Hydrogen in a hard sphere with a cubic field, an electric field and a magnetic field

In atomic units and without spin, H = ½(p + A)² − 1/r − 0.4(x⁴ + y⁴ + z⁴ − 3x²y² − 3y²z² − 3z²x²) + 0.5z, with A = (−y, x, 0), in the continuum ball r < 2, with ψ = 0 at its wall. Enclose E, the lowest level with L_z ≡ 3 mod 4. Levels are counted within that sector.

Bounds are rounded outwards (lower ones and floors down, upper ones up). Gaps come from the printed numbers.

Split off U = −0.4(x⁴ + y⁴ + z⁴ − 3x²y² − 3y²z² − 3z²x²) + 0.5z + 0.5(x² + y²), which is at least −6.4 − 1 = −7.4 in the ball. The rest, including L_z, separates, and local energies bound its first levels:
level | orbital (m) | at least | with U = −7.4
1 | 2p (−1) | 0.576 | −6.824
2 | 3d (−1) | 2.327 | −5.073
3 | 4f (−1) | 4.342 | −3.058
4 | 6h (−5) | 5.245 | −2.155
5 | 3p (−1) | 5.269 | −2.131
6 | 5g (−1) | 6.646 | −0.754
7 | 7i (−5) | 8.139 | 0.739
8 | 4d (−1) | 8.314 | 0.914
9 | 4f (3) | 8.342 | 0.942
10 | 6h (−1) | 9.245 | 1.845
11 | 5g (3) | 10.646 | 3.246
12 | 8k (−5) | 11.326 | 3.926

Try f = r(2 − r)Y(1, −1), where Y(ℓ, m) are normalized spherical harmonics with Condon–Shortley signs.
  (x⁴ + y⁴ + z⁴ − 3x²y² − 3y²z² − 3z²x²)Y(1, −1) = r⁴[−(√210/63)Y(3, 3) − (√14/21)Y(3, −1) + (√2310/1386)Y(5, 3) + (√55/33)Y(5, −1) + (5√462/462)Y(5, −5)], and ⟨r⁴⟩ = 112/33.
  zY(1, −1) = r[(√5/5)Y(2, −1)], and ⟨r⟩ = 5/4.
  (x² + y²)Y(1, −1) = r²[(4/5)Y(1, −1) − (2√14/35)Y(3, −1)], and ⟨r²⟩ = 5/3.
With ⟨½p²⟩ = 21/8 and ⟨1/r⟩ = 7/8, E ≤ 2.625 − 0.875 − 1 + 2/3 ≤ 1.417, and the variance is 3.556. Temple's bound E ≥ ⟨H⟩ − variance/(ρ − ⟨H⟩) needs a floor ρ under level 2 but above ⟨H⟩, and −5.073 is too low.

To raise it, replace U by sU − 7.4(1 − s), so that every level rises with s. A floor ρ for one level then stays valid at larger s. There, each negative root of (H − ρ)v = μ(H − ρ)²v in a basis gives a floor ρ + 1/μ for one of the levels below (Lehmann). With 308 polynomials, and each s chosen beforehand from their Ritz values:
s | floor used | new floors, from level 1 | seconds, given the matrices
0.05 | 3.926 for level 12 | −6.427, −4.666, −2.666, −1.761, −1.723, −0.365, 1.168, 1.318, 1.347, 2.233, 3.672 | 0.03
0.2 | 3.672 for level 11 | −5.236, −3.447, −1.493, −0.610, −0.470, 0.797, 2.435, 2.550, 2.560, 3.391 | 0.02
0.25 | 3.391 for level 10 | −4.840, −3.042, −1.104, −0.228, −0.052, 1.183, 2.846, 2.965, 2.971 | 0.03
0.45 | 2.846 for level 7 | −3.261, −1.427, 0.445, 1.300, 1.617, 2.720 | 0.03
0.55 | 2.720 for level 6 | −2.474, −0.623, 1.215, 2.062, 2.450 | 0.03
0.65 | 2.062 for level 4 | −1.689, 0.179, 1.982 | 0.02
0.85 | 1.982 for level 3 | −0.124, 1.773 | 0.02
With ρ = 1.773 as the floor for level 2, the single function f gives E ≥ 1.4167 − 3.556/0.3563 ≥ −8.6. Two orthogonal functions, each normalized, do better:
function | row of H | row of H² | coefficient
r(2 − r)Y(1, −1) | 1.4167, 1.2781 | 5.5626, 17.8121 | 5
r(2 − r)(r − 5/4)Y(1, −1) | 1.2781, 6.6827 | 17.8121, 83.2619 | −1
That mixture has ⟨H⟩ ≈ 29.3192/26 ≈ 1.1277, ⟨H²⟩ ≈ 44.2059/26 ≈ 1.7002 and variance 0.428, so 0.46 ≤ E ≤ 1.13.

Lehmann's lower bound is Temple's for the best mixture. Here it and Ritz's upper bound use polynomials in r, x, y and z that vanish at the wall, and Δ ≈ 1.92 is the distance to level 2.
degree | functions | Lehmann from 1.773 | Ritz | gap/Δ | seconds, given the matrices
2 | 1 | −8.6 | 1.5 | 5.3 | 0.002
3 | 3 | 0.51 | 1.10 | 0.31 | 0.003
4 | 7 | 0.70 | 1.08 | 0.20 | 0.002
5 | 13 | 0.80 | 1.08 | 0.15 | 0.003
6 | 22 | 0.88 | 1.06 | 0.094 | 0.003
8 | 50 | 1.0403 | 1.0469 | 0.0034 | 0.004
10 | 95 | 1.0437 | 1.0467 | 0.0016 | 0.006
12 | 161 | 1.046571 | 1.046609 | 2.0e-5 | 0.01
15 | 308 | 1.0466067 | 1.0466083 | 8.3e-7 | 0.05
The first floor, −5.073, is below E itself.

The best function has ⟨x⁴ + y⁴ + z⁴ − 3x²y² − 3y²z² − 3z²x²⟩ ≈ 0.209 (f has 0), ⟨z⟩ ≈ −0.133 (f has 0) and ⟨x² + y²⟩ ≈ 1.08 (f has 1.33), and its largest weights are 0.9764 on Y(1, −1), 0.0169 on Y(2, −1), 0.0039 on Y(5, −5), 0.0013 on Y(3, 3) and 0.0012 on Y(5, −1) (uncertified).

Scaling the applied fields:
factor | steps in s | level 2's floor before | after | lower | upper
0.1 | 1 | 2.487 | 3.257 | 1.48066 | 1.48068
0.3 | 2 | 0.807 | 3.143 | 1.31842 | 1.31843
0.7 | 6 | −2.553 | 3.003 | 1.10870 | 1.10871
1 | 7 | −5.073 | 1.773 | 1.04660 | 1.04661
At factor 1.3 no bound was found.